A wire network of seven cells at flux 1/4 per square

· · 1 ·
2 3 3 ·
4 5 3 6
7 · · ·

Equal digits mark the unit squares of one cell, and thin wires follow the cells' outlines. With f = 1/4 flux quanta per square, bound the lowest eigenvalue λ of (−i d/ds − a)², where a is the vector potential along a wire and junctions are Kirchhoff. In a superconductor, λ sets the Little–Parks shift of Tc.

Bounds are rounded outwards (lower ones down, upper ones up). Percentages come from the printed bounds.

From the picture's lower left corner, the junctions are at A(1, 3), B(2, 3), C(3, 3), D(0, 2), E(1, 2), F(3, 2), G(0, 1), H(1, 1), I(2, 1), J(3, 1). A ring of length P whose flux is δ from an integer costs at least (2πδ/P)². Share out each wire's kinetic energy among rings:

cells enclosed | wires | P | flux | level | share | share×level ≥
1 | BC BC′ | 4 | 1/4 | π²/64 | 2/5 | 0.0616
2 | AD AE DE | 4 | 1/4 | π²/64 | 1/5 | 0.0308
3 | AB AE BC CF EI FJ IJ | 8 | 3/4 | π²/256 | 1/10 | 0.0038
5 | EH EI HI | 4 | 1/4 | π²/64 | 1/10 | 0.0154
6 | FJ FJ′ | 4 | 1/4 | π²/64 | 2/5 | 0.0616
7 | GH GH′ | 4 | 1/4 | π²/64 | 1/5 | 0.0308
2, 4 | AD AE DG EH GH | 6 | 1/2 | π²/36 | 1/10 | 0.0274
4, 5 | DE DG EI GH HI | 6 | 1/2 | π²/36 | 1/5 | 0.0548
4, 7 | DE DG EH GH′ | 6 | 1/2 | π²/36 | 1/5 | 0.0548
1, 2, 3, 6 | AB AD BC′ CF DE EI FJ′ IJ | 14 | 3/2 | π²/196 | 1/5 | 0.0100
1, 3, 5, 6 | AB AE BC′ CF EH FJ′ HI IJ | 12 | 3/2 | π²/144 | 1/5 | 0.0137
2, 3, 4, 5 | AB AD BC CF DG FJ GH HI IJ | 10 | 3/2 | π²/100 | 1/2 | 0.0493

No wire's shares may exceed 1 in all, and each wire collects share×level from every ring through it. The phase θ is for later.

wire | cells beside it | ℓ | θ = 2πf∫x dy | share used | cost per probability
AB | 3 | 1 | 0 | 1 | 0.0038 + 0.0100 + 0.0137 + 0.0493 = 0.0768
AD | 2 | 2 | 0 | 1 | 0.0308 + 0.0274 + 0.0100 + 0.0493 = 0.1175
AE | 2, 3 | 1 | −π/2 | 3/5 | 0.0308 + 0.0038 + 0.0274 + 0.0137 = 0.0757
BC | 1, 3 | 1 | 0 | 1 | 0.0616 + 0.0038 + 0.0493 = 0.1147
BC′ | 1 | 3 | −π/2 | 4/5 | 0.0616 + 0.0100 + 0.0137 = 0.0853
CF | 3 | 1 | −3π/2 | 1 | 0.0038 + 0.0100 + 0.0137 + 0.0493 = 0.0768
DE | 2, 4 | 1 | 0 | 4/5 | 0.0308 + 0.0548 + 0.0548 + 0.0100 = 0.1504
DG | 4 | 1 | 0 | 1 | 0.0274 + 0.0548 + 0.0548 + 0.0493 = 0.1863
EH | 4, 5 | 1 | −π/2 | 3/5 | 0.0154 + 0.0274 + 0.0548 + 0.0137 = 0.1113
EI | 3, 5 | 2 | −π | 3/5 | 0.0038 + 0.0154 + 0.0548 + 0.0100 = 0.0840
FJ | 3, 6 | 1 | −3π/2 | 1 | 0.0038 + 0.0616 + 0.0493 = 0.1147
FJ′ | 6 | 3 | −2π | 4/5 | 0.0616 + 0.0100 + 0.0137 = 0.0853
GH | 4, 7 | 1 | 0 | 1 | 0.0308 + 0.0274 + 0.0548 + 0.0493 = 0.1623
GH′ | 7 | 3 | π/2 | 2/5 | 0.0308 + 0.0548 = 0.0856
HI | 5 | 1 | 0 | 1 | 0.0154 + 0.0548 + 0.0137 + 0.0493 = 0.1332
IJ | 3 | 1 | 0 | 1 | 0.0038 + 0.0100 + 0.0137 + 0.0493 = 0.0768

The cheapest wire bounds the whole, so λ ≥ 0.0757, set by AE. From above, London's trial state has constant modulus. If its phase winds (0, 0, 1, 0, 0, 0, 0) times around the cells, its loop currents 2πj obey Kirchhoff's equations, with lengths as resistances and winding − flux as the source:

4j₁ − j₃ = −1/4
4j₂ − j₃ − j₄ = −1/4
−j₁ − j₂ + 8j₃ − 2j₅ − j₆ = 1 − 3/4
−j₂ + 4j₄ − j₅ − j₇ = −1/4
−2j₃ − j₄ + 4j₅ = −1/4
−j₃ + 4j₆ = −1/4
−j₄ + 4j₇ = −1/4

Thus j ≈ (−0.06922, −0.10443, −0.02690, −0.14082, −0.11116, −0.06922, −0.09771), and Σj×(right side) ≈ 0.14142. Times 4π², over the total length 24, this gives λ ≤ 0.2327. The windings (0, 0, 1, 1, 0, 0, 0) give the next-lowest value, 0.2899.

Solving on each wire gives an exact count. The levels below k² number Σ⌊kℓ/π⌋ plus the negative pivots of the Hermitian matrix with diagonal Σ cot kℓ and off-diagonals −Σexp(iθ)/sin kℓ.

Here every kℓ is below π, so only the pivots count.

k | pivots, A to J | count
0.4149 | 5.46, 3.75, 2.94, 4.95, 4.62, 2.63, 3.20, 4.21, 3.71, 0.00074 | 0
0.415 | 5.45, 3.75, 2.94, 4.95, 4.62, 2.63, 3.20, 4.21, 3.71, −0.0023 | 1

The count gives 0.172142 ≤ λ ≤ 0.172225. The rings reach 44% of that upper bound, and London's exceeds it by 35%.

The three methods at this and other fields:

flux f | rings' bound, best shares | λ | London's bound | windings
1/16 | 0.0213 | 0.0366 to 0.0367 | 0.0370 | (0, 0, 0, 0, 0, 0, 0)
1/8 | 0.0497 | 0.0978 to 0.0979 | 0.104 | (0, 0, 1, 0, 0, 0, 0)
3/16 | 0.0713 | 0.116 to 0.117 | 0.132 | (0, 0, 1, 0, 0, 0, 0)
1/4 | 0.0785 | 0.172142 to 0.172225 | 0.233 | (0, 0, 1, 0, 0, 0, 0)
3/8 | 0.113 | 0.341 to 0.342 | 0.413 | (0, 0, 2, 1, 0, 0, 0)
1/2 | 0.133 | 0.454 to 0.455 | 0.525 | (0, 0, 2, 1, 0, 0, 0)